The vertical singlet–triplet gap of biphenylene, by partitioning

Biphenylene, C₁₂H₈, has the SMILES c1ccc2c(c1)-c1ccccc1-2, whose order numbers its heavy atoms. It is held planar, with these (y, z) in Å and their images under y → −y and z → −z: C1 (0.70, 3.12), C3 (−1.45, 1.92), C4 (−0.71, 0.75). Hydrogens lie on the outer bisectors, with C–H = 1.09 Å. Ĥ is the Coulomb Hamiltonian of 8 of its 12 valence π electrons (72 electrons in all are frozen) in 9 orbitals: π₃² π₄² π₅² π₆² of Hartree–Fock (RHF) in 6-31G, and the lowest 5 of the 6 virtual π combinations closest to the STO-3G space. Its rounded integrals define a finite-basis problem, not the continuum one. Energies are in mEh, with totals counted from E(RHF) = −458.842 Eh. The Fock levels are π₃ −383, π₄ −364, π₅ −327, π₆ −265, π₇ 158, π₈ 191, π₉ 276, π₁₀ 283 and π₁₁ 411. Percentages are uncertified weights of vectors in excitations i → a of the RHF determinant (only the largest are listed). The active orbitals are then relaxed to minimize the mean energy of the two states below (CASSCF), and keep their names.

Bound G = E(triplet) − E(singlet) between the lowest states of each spin in these orbitals (labels in D₂h), from growing sets of perturbatively selected configurations. Bounds are rounded outwards. Widths are taken from the printed bounds; other table entries, intermediate steps and diagnostics use unrounded values.

As an exception, the bounds on G come from the printed bounds on the two energies. The Ritz bound U is rounded up.

Each set starts from the heaviest configuration in its spin's lowest state, as found by an untimed diagonalization. The kept configurations give a Ritz bound U, with residual r. Replacing Ĥ's block among the others by anything smaller gives a lower bound, as a small Schur complement. Two choices are a flat floor q, and a scaled diagonal U + κ(D − U), with D each configuration's mean energy. The best q and κ are found from that whole block, and proved by Cholesky factorizations. For small r, the scaled bound is usually about U − e₂/κ, where e₂ = Σr²/(D − U) is the second-order correction.

The singlet (1368 ¹Ag states) starts from RHF's occupations. Its largest second-order terms are 7.87 (π₃ π₆ → π₇ π₉), 7.11 (π₄ π₅ → π₈ π₁₀) and 6.62 (π₄ π₆ → π₇ π₁₀). With a residual norm of 238.51 and q = 153, the flat bound is 76.94 − √(76.06² + 238.51²) ≈ −173.5.
kept | ms | U | ‖r‖ | q | flat bound | e₂ | κ | scaled bound | state that limits κ
1 | 740 | 0.9 | 239 | 153 | −173.5 | 86.0 | 0.32 | −153.1 | 32% π₆² → π₇²
7 | 700 | −19.6 | 217 | 158 | −171.3 | 66.8 | 0.37 | −146.4 | 25% π₄ → π₇
25 | 710 | −59.2 | 149 | 172 | −140.1 | 23.7 | 0.45 | −109.2 | 25% π₄ → π₇
94 | 660 | −79.1 | 82.5 | 195 | −114.2 | 5.06 | 0.51 | −90.5 | 25% π₄ → π₇
250 | 700 | −82.8 | 49.8 | 247 | −116.1 | 1.70 | 0.60 | −86.0 | 16% π₃ → π₈
616 | 1300 | −84.44 | 19.4 | 805 | −84.90 | 0.217 | 0.71 | −84.77 | 4.1% π₃ π₄ π₅² π₆ → π₇² π₈ π₁₀ π₁₁
With 250 kept, the scaled bound is 1.3 under the uncertified −84.678, and the flat one 31. Plain U − e₂ is no bound: with 25 kept it gives −82.9, above that −84.678.

The triplet (1900 ³B₃g states) starts from π₆ → π₇. Left outside is a state that is 71% π₅ → π₈, too low for a useful κ. With a residual norm of 226.75 and q = 108, the flat bound is 114.91 − √(6.91² + 226.75²) ≈ −112.0.
kept | ms | U | ‖r‖ | q | flat bound | e₂ | κ | scaled bound | state that limits κ
1 | 890 | 121.9 | 227 | 108 | −112.0 | – | – | – | 71% π₅ → π₈
15 | 1700 | 92.5 | 209 | 246 | −68.1 | 66.6 | 0.35 | −39.5 | 32% π₄ π₆ → π₇²
30 | 1700 | 71.7 | 182 | 249 | −55.5 | 44.8 | 0.38 | −23.6 | 32% π₄ π₆ → π₇²
113 | 1600 | 36.2 | 104 | 342 | −3.4 | 10.0 | 0.53 | 15.4 | 6.3% π₄² → π₇ π₁₀
339 | 1700 | 28.3 | 63.4 | 472 | 17.7 | 3.20 | 0.61 | 22.5 | 13% π₅² → π₈ π₉
855 | 3400 | 25.29 | 29.6 | 571 | 23.48 | 0.580 | 0.71 | 24.41 | 3.7% π₃² π₅² π₆ → π₇ π₈ π₉ π₁₀ π₁₁
With 339 kept, the scaled bound is 2.1 under the uncertified 24.650, and the flat one 7.0. Plain U − e₂ is no bound: with 15 kept it gives 25.9, above that 24.650. Ignoring the signs outside the kept 339, as Gershgorin's discs do, would cut κ from 0.61 to −0.65.

Factorizations show that no other symmetry of either spin in this space falls below its bound. Row by row, with the better lower bound, G lies in [−112.9, 275.0], [−19.9, 238.9], [35.6, 180.9], [94.5, 126.7], [105.3, 114.3] and [108.85, 110.06]. The last is [2.961, 2.995] eV, with a width of 1.1% of the uncertified |G| = 109.3 mEh. In this space the singlet is lower, as row 3 is the first to show.